Energy bounds for the spin-1 transverse-field Ising chain with bonds from the substitution A → AAB, B → ABB

An infinite chain has spins Sₙ of length 1 (ħ = 1). A bond of type A adds −0.5 SˣₙSˣₙ₊₁ to H, and one of type B adds −SˣₙSˣₙ₊₁. Each site adds −0.5 Sᶻₙ. The letters are those of the infinite word that A → AAB, B → ABB generates. Bound the ground-state energy per site, e.

Bounds are rounded outwards (lower ones down, upper ones up). Gaps come from the printed bounds.

The word begins AABAABABBAABAABABBAABABB. The letter counts transform by [[2, 1], [1, 2]], with leading eigenvalue 3, so A and B have frequencies 1/2 and 1/2. Counting longer words in the substituted ones gives theirs likewise. Share each term equally among the windows of three spins that hold it. H is the sum of the windows' operators, so e is at least the mean of their lowest levels.

bonds | frequency | operator | lowest level
AA | 1/6 | −0.25 Sˣ₁Sˣ₂ − 0.25 Sˣ₂Sˣ₃ − (1/6) Sᶻ₁ − (1/6) Sᶻ₂ − (1/6) Sᶻ₃ | −0.6448
AB | 1/3 | −0.25 Sˣ₁Sˣ₂ − 0.5 Sˣ₂Sˣ₃ − (1/6) Sᶻ₁ − (1/6) Sᶻ₂ − (1/6) Sᶻ₃ | −0.8504
BA | 1/3 | −0.5 Sˣ₁Sˣ₂ − 0.25 Sˣ₂Sˣ₃ − (1/6) Sᶻ₁ − (1/6) Sᶻ₂ − (1/6) Sᶻ₃ | −0.8504
BB | 1/6 | −0.5 Sˣ₁Sˣ₂ − 0.5 Sˣ₂Sˣ₃ − (1/6) Sᶻ₁ − (1/6) Sᶻ₂ − (1/6) Sᶻ₃ | −1.0695

So e ≥ −0.8527.

On four spins equal shares give −0.8505. Shares may depend on the word, if they still add up along the chain. These optimized and rounded ones do better:

bonds | frequency | operator | lowest level
AAB | 1/6 | −0.16 Sˣ₁Sˣ₂ − 0.28 Sˣ₂Sˣ₃ − 0.22 Sˣ₃Sˣ₄ − 0.04 Sᶻ₁ − 0.22 Sᶻ₂ − 0.18 Sᶻ₃ − 0.06 Sᶻ₄ | −0.7610
ABA | 1/6 | −0.06 Sˣ₁Sˣ₂ − 0.56 Sˣ₂Sˣ₃ − 0.06 Sˣ₃Sˣ₄ − 0.02 Sᶻ₁ − 0.22 Sᶻ₂ − 0.22 Sᶻ₃ − 0.02 Sᶻ₄ | −0.7671
ABB | 1/6 | −0.06 Sˣ₁Sˣ₂ − 0.42 Sˣ₂Sˣ₃ − 0.36 Sˣ₃Sˣ₄ − 0.02 Sᶻ₁ − 0.16 Sᶻ₂ − 0.18 Sᶻ₃ − 0.12 Sᶻ₄ | −0.9112
BAA | 1/6 | −0.22 Sˣ₁Sˣ₂ − 0.28 Sˣ₂Sˣ₃ − 0.16 Sˣ₃Sˣ₄ − 0.06 Sᶻ₁ − 0.18 Sᶻ₂ − 0.24 Sᶻ₃ − 0.04 Sᶻ₄ | −0.7710
BAB | 1/6 | −0.22 Sˣ₁Sˣ₂ − 0.38 Sˣ₂Sˣ₃ − 0.22 Sˣ₃Sˣ₄ − 0.06 Sᶻ₁ − 0.2 Sᶻ₂ − 0.2 Sᶻ₃ − 0.06 Sᶻ₄ | −0.9040
BBA | 1/6 | −0.36 Sˣ₁Sˣ₂ − 0.42 Sˣ₂Sˣ₃ − 0.06 Sˣ₃Sˣ₄ − 0.12 Sᶻ₁ − 0.2 Sᶻ₂ − 0.16 Sᶻ₃ − 0.02 Sᶻ₄ | −0.9163

So e ≥ −0.8385.

From above, cut the chain into blocks in symmetrized ground states, so that cut bonds average to zero. For example, open blocks have ground energies −1.068 for A, −1.307 for B, −2.585 for AAB, −2.619 for ABA, −2.992 for ABB and −2.927 for BAB. Optimized cuts give e ≤ −0.609 for blocks of up to 2 spins, −0.714 for 4, −0.771 for 6, −0.783 for 8 and −0.796 for 10. With up to six, the main blocks are ABABB (34% of the spins), BBAAB (33%) and ABAAB (16%). After 6 substitutions A and B become blocks of 729 and 729 spins that tile the chain with the frequencies of A and B. On them, matrix-product states of bond dimension 16 have energies of at most −609.31 and −609.75, so the mean energy over the mean length gives e ≤ −0.8361.

In the optimized lower bounds below, each window may pass to the next any operator on their common spins, which can beat the shares printed above. A gap is the distance to −0.8361, as a fraction of |e| ≈ 0.8361.

spins | words | equal shares | gap | optimized | gap | time
3 | 4 | −0.8527 | 2.0% | −0.8403 | 0.50% | 0.2 s
4 | 6 | −0.8505 | 1.7% | −0.8376 | 0.18% | 0.9 s

Hence −0.8376 ≤ e ≤ −0.8361. The lower bound comes from the optimized windows of four spins in this table, by a separate certificate that is not printed.